Bounds on the strength of the ²Au → ²B₁g line of the tetracene radical cation

The tetracene radical cation, C₁₈H₁₂⁺, has the SMILES c1ccc2cc3cc4ccccc4cc3cc2c1 when neutral, whose order numbers its heavy atoms. It is held planar, with these (y, z) in Å and their images under y → −y and z → −z: C1 (−0.71, −4.89), C3 (1.41, −3.70), C4 (0.72, −2.46), C5 (1.41, −1.23), C6 (0.73, 0). Hydrogens lie on the outer bisectors, with C–H = 1.09 Å. Ĥ is the Coulomb Hamiltonian of 5 of its 17 valence π electrons (114 electrons in all are frozen) in 12 orbitals: π₇² π₈² π₉¹ of Hartree–Fock (ROHF) in 6-31G, and the 9 virtual π combinations closest to the STO-3G space. Its rounded integrals define a finite-basis problem, not the continuum one. Energies are in mEh, with totals counted from E(ROHF) = −688.180 Eh. The spin-averaged Fock levels are π₇ −452, π₈ −441, π₉ −286, π₁₀ −48, π₁₁ 50 (12% each on C15 and C6), π₁₂ 56, π₁₃ 129, π₁₄ 146, π₁₅ 172, π₁₆ 249 (13% each on C15 and C6), π₁₇ 333 and π₁₈ 377 (10% each on C15 and C6). Percentages are uncertified weights of orbitals on atoms and, below, of vectors in excitations i → a of the ROHF determinant (only the largest are listed). The active orbitals are then relaxed to minimize the mean energy of the two states below (CASSCF), and keep their names.

ψ₀ is the lowest of 2145 ²Au states and ψ₁ the lowest of 2160 ²B₁g states (in D₂h), ω above it. Bound T = |⟨ψ₁|Σz|ψ₀⟩|, with the sum over electrons, in bohr, and this component's oscillator strength f = ⅔ωT² (ω in Eh), given sharp floors under the next level of each symmetry. The trial pairs φ₀, φ₁ start from the determinant with ROHF's occupations and its best combination of single excitations (rank 0/1), and are improved by the Ritz method in their Krylov spaces. Bounds are rounded outwards. Widths are taken from the printed bounds; other table entries, intermediate steps and diagnostics use unrounded values.

As an exception, the bounds on f come from the printed ones on T and ω. The sines s₀ and s₁ and the margin e are rounded up, and the percentage after “at least” down.

ψ₁ is 85% π₈ → π₉. The second levels, rounded down and proved by untimed Cholesky factorizations, are β = 211 for ²Au (39% π₈ → π₁₁) and 138 for ²B₁g (48% π₉ → π₁₁). Filling the highest eigenvalues of z in these orbitals, 8.9, 7.56 and 5.54, with 5 electrons gives ‖Σz‖ ≤ 38.5.

A trial state with mean energy E and spread σ is within an angle tan θ ≤ σ/(β − E) of its target; call the resulting sines s₀ and s₁. Let t = |⟨φ₁|Σz|φ₀⟩|, and let Δ_j = √(‖Σz φ_j‖² − t²) be the size of whatever else the operator makes of φ_j. Splitting each ψ along and across its φ, Cauchy–Schwarz puts T within e = s₁Δ₀ + s₀Δ₁ + s₀s₁‖Σz‖ of t cos θ₀ cos θ₁.

At Krylov 6, tan θ₀ ≤ 5.282/(211 + 31.15) and tan θ₁ ≤ 13.26/(138 − 53.29), so s₀ = 0.0219 and s₁ = 0.155. There t = 2.072, Δ₀ = 5.34 (48% π₇ → π₁₀ and 27% π₉ → π₁₁) and Δ₁ = 5.27 (43% π₈ → π₁₁ and 33% π₇ π₈ → π₉ π₁₀). So e = 0.155×5.34 + 0.0219×5.27 + 0.0219×0.155×38.5 ≈ 1.08, and T lies between 0.9877×2.072 − e and 2.072 + e, in [0.9, 3.2]. Temple's corrections σ²/(β − E) are 0.115 and 2.08, which put ω in [82.3, 84.6] about E₁ − E₀ = 84.44.
trial pair | dimensions | ms | t | Δ₀ | Δ₁ | s₀ | s₁ | T | ω | f
rank 0/1 | 1/12 | 0.3 | 2.297 | 6.11 | 5.78 | 0.578 | 0.954 | [0, 33] | [−390, 196] | ≤ 150
Krylov 2 | 2/2 | 11 | 2.193 | 5.76 | 5.52 | 0.256 | 0.662 | [0, 14] | [27, 104] | [0, 14]
Krylov 4 | 4/4 | 21 | 2.095 | 5.42 | 5.27 | 0.0679 | 0.303 | [0, 4.9] | [76.8, 86.4] | [0, 1.4]
Krylov 6 | 6/6 | 31 | 2.072 | 5.34 | 5.27 | 0.0219 | 0.155 | [0.9, 3.2] | [82.3, 84.6] | [0.04, 0.58]
Krylov 8 | 8/8 | 41 | 2.076 | 5.33 | 5.31 | 0.00732 | 0.0679 | [1.65, 2.50] | [83.85, 84.27] | [0.15, 0.36]
Krylov 12 | 12/12 | 61 | 2.095 | 5.33 | 5.32 | 0.000831 | 0.0208 | [1.97, 2.22] | [84.158, 84.195] | [0.217, 0.277]
Krylov 16 | 16/16 | 82 | 2.106 | 5.32 | 5.32 | 6.98×10⁻⁵ | 0.00493 | [2.079, 2.133] | [84.185, 84.188] | [0.242, 0.256]
Krylov 24 | 24/24 | 120 | 2.104 | 5.32 | 5.32 | 8.43×10⁻⁷ | 0.000366 | [2.1024, 2.1064] | [84.187, 84.188] | [0.24807, 0.24903]

At Krylov 16, 99% of e comes from the upper state's angle alone; the upper state is 85 below its β, and the lower one 242. At Krylov 24, where one trial state is all but exact, T's interval, of first order in the errors, is 0.19% of its middle wide, while ω's, of second order, is 0.0012%. This space has no diffuse or outer correlating orbitals, so the real line can lie far from the model's. The starting pair gives f = 0.317, at least 27% too high.